Moment hierarchy for the transverse-field Ising ferromagnet on a six-coordinated trigonal net, J = (−0.3, −0.5, −1), h = 1.5

Spins 1/2 with Pauli matrices X, Y, Z sit on an infinite six-coordinated trigonal net. Its 3D cell has six sites (A1 to A6), and A6(0,−1,−1) is A6 shifted by (0,−1,−1) cells. Each cell's 18 bonds form three symmetry classes:
class 1, J₁ = −0.3: A1–A6(0,−1,−1), A1–A6(−1,−1,−1), A2–A4, A2–A4(0,−1,0), A3–A5, A3–A5(0,0,−1) (making chains)
class 2, J₂ = −0.5: A1–A2, A1–A3, A2–A3, A4–A5(1,0,0), A4–A6, A5–A6(−1,0,0) (making triangles)
class 3, J₃ = −1: A1–A2(−1,0,0), A1–A3(0,0,−1), A2–A3(0,−1,0), A4–A5(1,0,−1), A4–A6(0,−1,0), A5–A6 (making chains)
H = Σ J ZᵢZⱼ − h Σ Xᵢ counts each bond once, with h = 1.5. Bound the ground-state energy per site, e.

Bounds and proved ranges are rounded outwards (lower ends down, upper ends up), and a tiny safety margin can shift even round values. Gaps and percentages come from the printed numbers.

Let z₁, z₂, z₃ be the means of ⟨ZZ⟩ over each class and x that of ⟨X⟩ over the sites. Then e = −0.3 z₁ − 0.5 z₂ − z₃ − 1.5 x. A site's X term anticommutes with its half of its bonds, of norm 1.8. Their squares add, so e ≥ −√(1.5² + 1.8²) ≥ −2.3431.

Any state bounds e from above. These repeat a unit along the given cell vectors, perhaps with commuting or disjoint gates on top, so that interval arithmetic can evaluate them on the infinite lattice.
optimized unit | repeated by | e ≤
six unentangled spins | (1,0,0) (0,1,0) (0,0,1) | −2.1125 + 10⁻⁶
six spins with 18 commuting gates exp(−iθSᶻSᶻ), one a bond, in local axes | (1,0,0) (0,1,0) (0,0,1) | −2.1161
two 12-site clusters | (1,0,0) (0,2,0) (0,1,−2) | −2.1151
two 12-site clusters joined by four 4-site gates | (1,0,0) (0,2,0) (0,1,−2) | −2.1154

The matrix ⟨P†Q⟩ over any list of operators is positive semidefinite in every state. A ground state averaged over symmetries keeps its energy, so entries can be equated under translations and 6 point operations, and many vanish or coincide by spin symmetries and time reversal. Optimizing over the remaining entries, or moments, is a semidefinite program, whose dual certificate is verified in interval arithmetic. The list is centred on A1, with 1 included, and reach is the sum of an operator's sites' distances from the centre, in bonds. For example, with A1, A6(0,−1,−1), A2, A2(−1,0,0) as sites 0 to 3, the matrix's real part includes
P \ Q | Z₀ | Z₁ | Z₂ | Z₃ | iY₀
Z₀ | 1 | z₁ | z₂ | z₃ | x
Z₁ | z₁ | 1 | ⟨Z₁Z₂⟩ | ⟨Z₁Z₃⟩ | 0
Z₂ | z₂ | ⟨Z₁Z₂⟩ | 1 | ⟨Z₂Z₃⟩ | 0
Z₃ | z₃ | ⟨Z₁Z₃⟩ | ⟨Z₂Z₃⟩ | 1 | 0
iY₀ | x | 0 | 0 | 0 | 1

rung | operators added (how many) | moments | e ≥ | relative gap to −2.1161 | uncertified z₁, z₂, z₃, x | seconds
1 | X, Y, Z to reach 1 (21); H's own bond strings to reach 1 (6) | 75 | −2.1665 | 2.4% | 0.79, 0.79, 0.81, 0.49 | <0.1
2 | X, Y, Z to reach 2 (93); H's own bond strings to reach 2 (7) | 452 | −2.1371 | 0.99% | 0.80, 0.81, 0.82, 0.45 | <0.1
3 | other Pauli strings on bonds to reach 2 (56) | 1276 | −2.1220 | 0.28% | 0.81, 0.81, 0.82, 0.44 | 0.5
4 | H's own bond strings to reach 5 (135) | 4420 | −2.1219 | 0.27% | 0.81, 0.81, 0.82, 0.44 | 17

Starting from rung 3's −2.1220, each group of operators is either dropped or extended by one shell:
operators | e ≥ if dropped | next reach (how many) | moments | e ≥ if extended
X, Y, Z | −2.1369 | not run | – | –
H's own bond strings | −2.1220 | 3 (35) | 2059 | −2.1220
other Pauli strings on bonds | −2.1371 | not run | – | –
Dropping other Pauli strings on bonds costs most, 0.0151 or 256% of that rung's gap.

Rung 4 raises the −2.3431 found by hand to −2.1219, with a separate certificate that isn't printed. So −2.1219 ≤ e ≤ −2.1161, which is 0.0036 to 0.0094 below the unentangled state's −2.1125. Quantum Monte Carlo on 1296 sites at temperature 1/10 gives an uncertified −2.1159 ± 0.0005, which is 0.0002 above the upper bound, but within its error of it. Minimizing and maximizing a mean under rung 3 and e ≤ −2.1161 bounds it too.
symmetry-averaged mean | rung 4, uncertified | best trial state | proved range
z₁ | 0.808 | 0.817 | 0.747 to 0.859
z₂ | 0.811 | 0.818 | 0.754 to 0.861
z₃ | 0.817 | 0.822 | not run
x | 0.438 | 0.427 | 0.377 to 0.499
ZZ on A1–A5(0,0,−1) (2 steps) | 0.808 | not run | 0.741 to 0.860
ZZ on A1–A4(−1,0,0) (2 steps) | 0.807 | not run | 0.741 to 0.860
ZZ on A1–A6(0,0,−1) (3 steps) | 0.807 | not run | 0.735 to 0.862
ZZ on A1–A2(−1,0,−1) (3 steps) | 0.811 | not run | not run
ZZ on A1–A1(1,−1,0) (4 steps) | 0.815 | not run | not run

At other values of h, rung 3 and a state with commuting gates, its repeating unit and angles chosen afresh for each row, give these bounds, beside the rung's uncertified means:
h | e ≥ | e ≤ | relative gap | z₁ | z₂ | z₃ | x | ZZ on A1–A5(0,0,−1)
0 | −1.8001 | −1.7999 | 0.011% | 1.00 | 1.00 | 1.00 | 0.00 | 1.00
0.5 | −1.8350 | −1.8347 | 0.016% | 0.98 | 0.98 | 0.98 | 0.14 | 0.98
1 | −1.9414 | −1.9396 | 0.093% | 0.92 | 0.92 | 0.92 | 0.29 | 0.92
2 | −2.3802 | −2.3672 | 0.55% | 0.64 | 0.65 | 0.67 | 0.60 | 0.64
2.5 | −2.7188 | −2.6968 | 0.82% | 0.42 | 0.44 | 0.48 | 0.76 | 0.41
3.5 | −3.6051 | −3.5939 | 0.31% | 0.08 | 0.11 | 0.17 | 0.96 | 0.05